Completing the square for H₄³⁺ as a rectangle

Nuclei 1,2 (charge 1) are at height z = 1.2, 0.75 from the z axis, at azimuths 0° and 180°; nuclei 3,4 (charge 1) are at height z = −1.2, 0.75 from the z axis, at azimuths 0° and 180°. They are held fixed. An electron in ℝ³, at distances r₁, …, r₄ from them, has H = −½Δ − 1/r₁ − 1/r₂ − 1/r₃ − 1/r₄ in atomic units. We bound its ground energy E from below by an inequality that holds point by point.

Bounds are rounded outwards (lower ones down, upper ones up). Gaps, and the percentages of them closed, come from the printed numbers.

For any real vector field F, ‖∇ψ + Fψ‖² ≥ 0 shows that E is at least the infimum of W = V + ½div F − ½|F|², V being H's potential. With unit vectors uᵢ pointing away from the nuclei, div uᵢ = 2/rᵢ. So F = u₁ + u₂ + u₃ + u₄ cancels V exactly, but reaches |F| = 4 far away and proves only E ≥ −8.

The point group D₂h makes all 4 sites equivalent. The distances are
site | to 1 | to 2 | to 3 | to 4
1 | 0 | 1.5 | 2.4 | 2.83

Keep those cusps but let F = Σ fᵢuᵢ weaken with tᵢ = rᵢ/(rᵢ + 2). Then V + ½div F = Σ [(fᵢ − Zᵢ)/rᵢ + ½uᵢ·∇fᵢ], Zᵢ being the charges. Tuning the coefficients, and then searching among round ones nearby, gives
f₁ = 1 − 1.7t₁ − 2.3t₁² + 1.9t₁t₂ + 1.6t₁t₃,
and the others by symmetry. Far away every t is 1, so Σ fᵢ = 4×0.5 = 2 and W = −2. At some nearer points, in floating point, with W from the two rounded columns before it:
point | all tᵢ | all fᵢ | V + ½div F | ½F² | W
centroid | 0.41 0.41 0.41 0.41 | 0.50 0.50 0.50 0.50 | −2.129 | 0.000 | −2.129
midway 1–2 | 0.27 0.27 0.56 0.56 | 0.75 0.75 0.17 0.17 | −1.975 | 0.054 | −2.029
midway 1–3 | 0.38 0.49 0.38 0.49 | 0.61 0.35 0.61 0.35 | −1.936 | 0.148 | −2.084
2 beyond 1, seen from the centroid | 0.50 0.61 0.68 0.71 | 0.69 0.39 0.24 0.25 | −0.717 | 1.161 | −1.878
At a nucleus W stays finite, but can depend on the direction of approach: −2.14 ± 0.17 at 1. The lowest value that a search finds is −2.331, at the distances 2.4, 2.4, 1.2, 1.2 from the nuclei. Points prove nothing between them, so interval arithmetic covers space, up to symmetry, with about 20000 boxes, and proves W ≥ −2.34 in all of them and beyond. Hence E ≥ −2.34.

W is concave in the coefficients, so tuning them is a convex problem. The proved floors below come from unrounded coefficients, tuned with a penalty on their size and a margin far away to spare boxes; the last column is the optimum without those, on sample points and uncertified. If ten million boxes give no proof, the penalty is raised, and the table counts only the last try. Gaps are measured from the top of −2.1886 ≤ E ≤ −2.1874, which 19 Sturmian shells give in 2.6 s.
terms in fᵢ | coefficients | E ≥ | gap/(−E) | boxes | time | optimum
tᵢ | 1 | −3.62 | 65% | 1000 | 0.3 s | −3.60
up to tᵢ² | 2 | −3.46 | 58% | 2000 | 0.1 s | −3.41
up to tᵢ⁴ | 4 | −2.55 | 17% | 20000 | 0.2 s | −2.54
up to tᵢ², tᵢtⱼ | 5 | −2.32 | 6.1% | 70000 | 0.6 s | −2.31
up to tᵢ³, tᵢtⱼ | 6 | −2.27 | 3.8% | 900000 | 2.3 s | −2.268
up to tᵢ⁴, tᵢtⱼ, tᵢ²tⱼ, tᵢtⱼ² | 13 | −2.219 | 1.4% | 800000 | 2.3 s | −2.216

From the optimum −3.41, two more powers of tᵢ close 71% of the gap, and the products tᵢtⱼ instead close 90%. In the second row, 95% of the optimum's Lagrange multipliers sit within 0.1 of {1–4}, where W swings over −2.51 ± 0.90 with the direction. With the products that swing is ± 0.18. Leaving out one product and its symmetric partners lowers the optimum −2.31 to −2.38 for t₁t₂ (1.5 apart) and −2.35 for t₁t₃ (2.4 apart), but widens the fourth row's optimal gap by under a fifth for t₁t₄ (2.83 apart).